Ground state of 6 logarithmic charges on the half-line x > −6 beside 2 fixed charges

6 classical unit charges move on the half-line x > −6, with the pair energy −ln|x − x′|. Each also has the energy U(x) = (1/2)x − 3 ln|x + 6| − (3/2) ln|x|, from a uniform field, a charge 3 fixed at −6 and a charge 3/2 fixed at 0. Find the lowest energy E₀, and how many charges lie on each side of 0.

Bounds, including the cost of any other n, are rounded outwards (lower ones down, upper ones up). Gaps come from the printed bounds.

With the order fixed, and the number n of charges left of 0, every term is convex, so the energy lies above its tangent plane and a stationary point is that sector's minimum. Following Stieltjes, let y = Π(x − x_i). The force on x_i from the other mobile charges is y″/(2y′), and must equal U′ = 1/2 − 3/(x + 6) − (3/2)/x. So (x² + 6x)y″ + (−x² + 3x + 18)y′ vanishes at all 6 zeros of y, and is a multiple of y. The leading power fixes the factor as −6x + λ, with λ still free.

Moving −6xy to the left leaves a tridiagonal eigenvalue problem for λ:
1 ↦ 6x
x ↦ 5x² + 3x + 18
x² ↦ 4x³ + 8x² + 48x
x³ ↦ 3x⁴ + 15x³ + 90x²
x⁴ ↦ 2x⁵ + 24x⁴ + 144x³
x⁵ ↦ x⁶ + 35x⁵ + 210x⁴
x⁶ ↦ 48x⁶ + 288x⁵
The leading minors of λ minus this matrix, by the three-term recursion, are
λ
λ² − 3λ − 108
λ³ − 11λ² − 324λ + 864
λ⁴ − 26λ³ − 519λ² + 6804λ + 25920
λ⁵ − 50λ⁴ − 327λ³ + 24012λ² + 2592λ − 995328
λ⁶ − 85λ⁵ + 1003λ⁴ + 46377λ³ − 619848λ² − 3943728λ + 23950080
λ⁷ − 133λ⁶ + 4795λ⁵ + 12633λ⁴ − 2751768λ³ + 18893520λ² + 212502528λ − 862949376

The last has 7 real roots. Each gives a y with a different n, as isolating its zeros in interval arithmetic shows, so every sector is covered. Σx and E use the unrounded zeros.
λ | Σx | zeros | n | E, at least
−20.47 | 68.47 | 1.701, 4.211, 7.579, 11.926, 17.585, 25.467 | 0 | −66.9568
−8.165 | 56.165 | −3.719, 2.755, 6.174, 10.559, 16.246, 24.149 | 1 | −70.2394
3.506 | 44.494 | −4.24, −2.493, 4.532, 9.071, 14.836, 22.788 | 2 | −70.687863
15.981 | 32.019 | −4.559, −3.194, −1.614, 7.104, 13.107, 21.176 | 3 | −68.4548
30.279 | 17.721 | −4.797, −3.675, −2.383, −1.077, 10.621, 19.032 | 4 | −63.3345
46.676 | 1.324 | −4.984, −4.04, −2.949, −1.803, −0.761, 15.86 | 5 | −54.9580
65.193 | −17.193 | −5.132, −4.327, −3.39, −2.381, −1.397, −0.567 | 6 | −42.8598
Each sector attains its E, so −70.687863 ≤ E₀ ≤ −70.687862, with n = 2. Any other n costs at least 0.44 more. For n = 2, y ≈ x⁶ − 44.49x⁵ + 556.6x⁴ − 688.0x³ − 18062x² + 28617x + 146900.

Cluster bounds, for comparison. Averaging over all subsets of m charges, E is 30/(m(m − 1)) times the mean energy of a subset in the weaker field tU, with t = (m − 1)/5. The same equation gives a subset's minimum. The last column is the gap per pair, relative to the unit coupling.
m | t | best positions | minimum | factor | lower bound | gap
2 | 1/5 | −3.487, 15.487 | −5.33314 | 15 | −79.998 | 62%
3 | 2/5 | −3.624, 6.772, 19.468 | −15.18060 | 5 | −75.903 | 35%
4 | 3/5 | −3.678, 4.38, 11.27, 21.671 | −29.33602 | 5/2 | −73.341 | 18%
5 | 4/5 | −3.704, 3.331, 7.94, 14.179, 23.114 | −47.70429 | 3/2 | −71.557 | 5.8%